Consistent marginals for the spin-½ Heisenberg chain with a three-spin term

Each site n ∈ ℤ has a spin Sₙ of length ½ (ħ = 1), and

H = Σₙ [Sₙ·Sₙ₊₁ + SˣₙSᶻₙ₊₁Sˣₙ₊₂ + SʸₙSᶻₙ₊₁Sʸₙ₊₂].

Bound the ground-state energy per site, e, by requiring a cluster's density matrix to look translation invariant.

Gaps and percentages come from the printed, rounded numbers, unless stated otherwise.

On S₁S₂S₃, sharing each term equally among its copies gives

K = (1/2) (S₁·S₂ + S₂·S₃) + Sˣ₁Sᶻ₂Sˣ₃ + Sʸ₁Sᶻ₂Sʸ₃,

whose translates add up to H. The sectors of K begin at 0.25 for total Sᶻ = −3/2 (1 state), −(1 + √2)/4 ≈ −0.6036 for −½ (3), −0.433 for ½ (3) and 0.25 for 3/2 (1). So e ≥ −0.6036 (bounds are verified and rounded outwards). Averaged over translations, the true state has the same reduced density matrix (marginal) on S₁S₂ and S₂S₃, and minimizing ⟨K⟩ under that condition raises the bound to −7/12. To see what matters, each row below requires one more operator to have the same mean on all its copies in the cluster. Each was picked for its gain and simplicity, from up to 13 tried at that step.

operator | copies' means in the previous optimal density matrix | e ≥ | part of the full gain so far
Sᶻₙ | −0.25, 0.00, −0.25 | −7/12 | 100%

The multipliers of these conditions add terms that cancel between translates. Rounded, they give the certificate

K′ = 0.5 S₁·S₂ + 0.5 S₂·S₃ + Sˣ₁Sᶻ₂Sˣ₃ + Sʸ₁Sᶻ₂Sʸ₃ − (1/12) Sᶻ₁ + (1/6) Sᶻ₂ − (1/12) Sᶻ₃.

On ↑↓↓, ↓↑↓, ↓↓↑ the matrix is [[−1/12, 0.25, −0.25], [0.25, −1/12, 0.25], [−0.25, 0.25, −1/12]]. The sectors of K′ begin at 0.25 for total Sᶻ = −3/2, −7/12 for −½, −0.557 for ½ and 0.25 for 3/2. So e ≥ −7/12.

On S₁…S₄, equal shares give −0.5463, and equal marginals on S₁S₂S₃ and S₂S₃S₄ give −0.5015.

operator | copies' means in the previous optimal density matrix | e ≥ | part of the full gain so far | lost if only this row is dropped (from unrounded values)
SᶻₙSᶻₙ₊₁ | −0.22, −0.08, −0.22 | −0.5173 | 65% | 3%
Sᶻₙ | 0.07, −0.07, −0.07, 0.07 | −0.5067 | 88% | 19%
Sₙ·Sₙ₊₁ | −0.486, −0.474, −0.486 | −0.5032 | 96% | 8%
SᶻₙSˣₙ₊₁Sˣₙ₊₂ + SᶻₙSʸₙ₊₁Sʸₙ₊₂ | 0.027, 0.034 | −0.5023 | 98% | 2%

Rounded, the multipliers of these conditions give

K″ = 0.07 S₁·S₂ + 0.75 S₂·S₃ + 0.18 S₃·S₄ + 0.5 (Sˣ₁Sᶻ₂Sˣ₃ + Sʸ₁Sᶻ₂Sʸ₃) + 0.5 (Sˣ₂Sᶻ₃Sˣ₄ + Sʸ₂Sᶻ₃Sʸ₄) + 0.37 Sᶻ₁Sᶻ₂ − 0.83 Sᶻ₂Sᶻ₃ + 0.46 Sᶻ₃Sᶻ₄ − 0.09 Sᶻ₁ − 0.06 Sᶻ₂ + 0.01 Sᶻ₃ + 0.14 Sᶻ₄ − 0.31 (Sᶻ₁Sˣ₂Sˣ₃ + Sᶻ₁Sʸ₂Sʸ₃) + 0.31 (Sᶻ₂Sˣ₃Sˣ₄ + Sᶻ₂Sʸ₃Sʸ₄).

On ↑↓↓↓, ↓↑↓↓, ↓↓↑↓, ↓↓↓↑ the matrix is [[−0.06, 0.035, −0.125, 0], [0.035, 0.01, 0.4525, −0.125], [−0.125, 0.4525, −0.02, 0.0125], [0, −0.125, 0.0125, 0.07]]. The lowest sectors of K″ begin at −0.50321 for total Sᶻ = −1, −0.50244 for 0 and −0.338 for 1. So e ≥ −0.5033. The last row's −0.5023 uses the multipliers before rounding, and the full −0.5015 uses all the conditions, in separate certificates.

Matrix-product states of bond dimension χ give e ≤ −0.440 (χ = 2), −0.452 (χ = 4) and −0.454 (χ = 8 to 32). The best product state found has −0.259, so the correlation energy is about 0.195. The table's three lower bounds impose no condition, equal means for the terms of H, and equal marginals. The gap from the third to −0.454 is given relative to the correlation energy.

cluster | states | no condition | terms of H | marginals | gap | time
S₁S₂S₃ | 8 | −0.6036 | −0.6036 | −7/12 | 66% | 0.04 s
S₁…S₄ | 16 | −0.5463 | −0.522 | −0.5015 | 24% | 0.05 s
S₁…S₅ | 32 | −0.528 | −0.495 | −0.491 | 19% | 0.08 s
S₁…S₆ | 64 | −0.504 | −0.480 | −0.475 | 11% | 0.1 s
S₁…S₇ | 128 | −0.505 | −0.476 | −0.474 | 10% | 0.2 s
S₁…S₈ | 256 | −0.486 | −0.468 | −0.467 | 6.7% | 2 s

Hence −0.467 ≤ e ≤ −0.454. The lower bound comes from the marginals on S₁…S₈, by a separate certificate that is not printed. On S₁…S₈, operators outside H close 7% of the gap left at −0.468.

uncertified mean | optimum on 3 spins | on 8 | trial state
Sₙ·Sₙ₊₁ | −0.417 | −0.439 | −0.431
SˣₙSᶻₙ₊₁Sˣₙ₊₂ + SʸₙSᶻₙ₊₁Sʸₙ₊₂ | −0.167 | −0.028 | −0.024
Sᶻₙ | −0.167 | −0.056 | −0.052

The optimum has entropy under 0.01 bits on S₁S₂S₃ but 0.92 on S₁S₂, a drop that no translation-invariant state can have. On S₁…S₈ the drop is 0.35 bits.

With coefficient g on O = SˣₙSᶻₙ₊₁Sˣₙ₊₂ + SʸₙSᶻₙ₊₁Sʸₙ₊₂, equal marginals within S₁…S₇ and freshly optimized trial states with χ ≤ 16 give:

g | e ≥ | e ≤ | product state | gap | ⟨O⟩ at the optimum | in the trial state
0.25 | −0.457 | −0.443 | −0.251 | 7.3% | −0.0001 | −0.006
0.5 | −0.458 | −0.445 | −0.252 | 6.7% | −0.016 | −0.011
1 | −0.474 | −0.454 | −0.259 | 10% | −0.037 | −0.024
1.5 | −0.493 | −0.469 | −0.270 | 12% | −0.038 | −0.036
2 | −0.514 | −0.490 | −0.284 | 12% | −0.049 | −0.046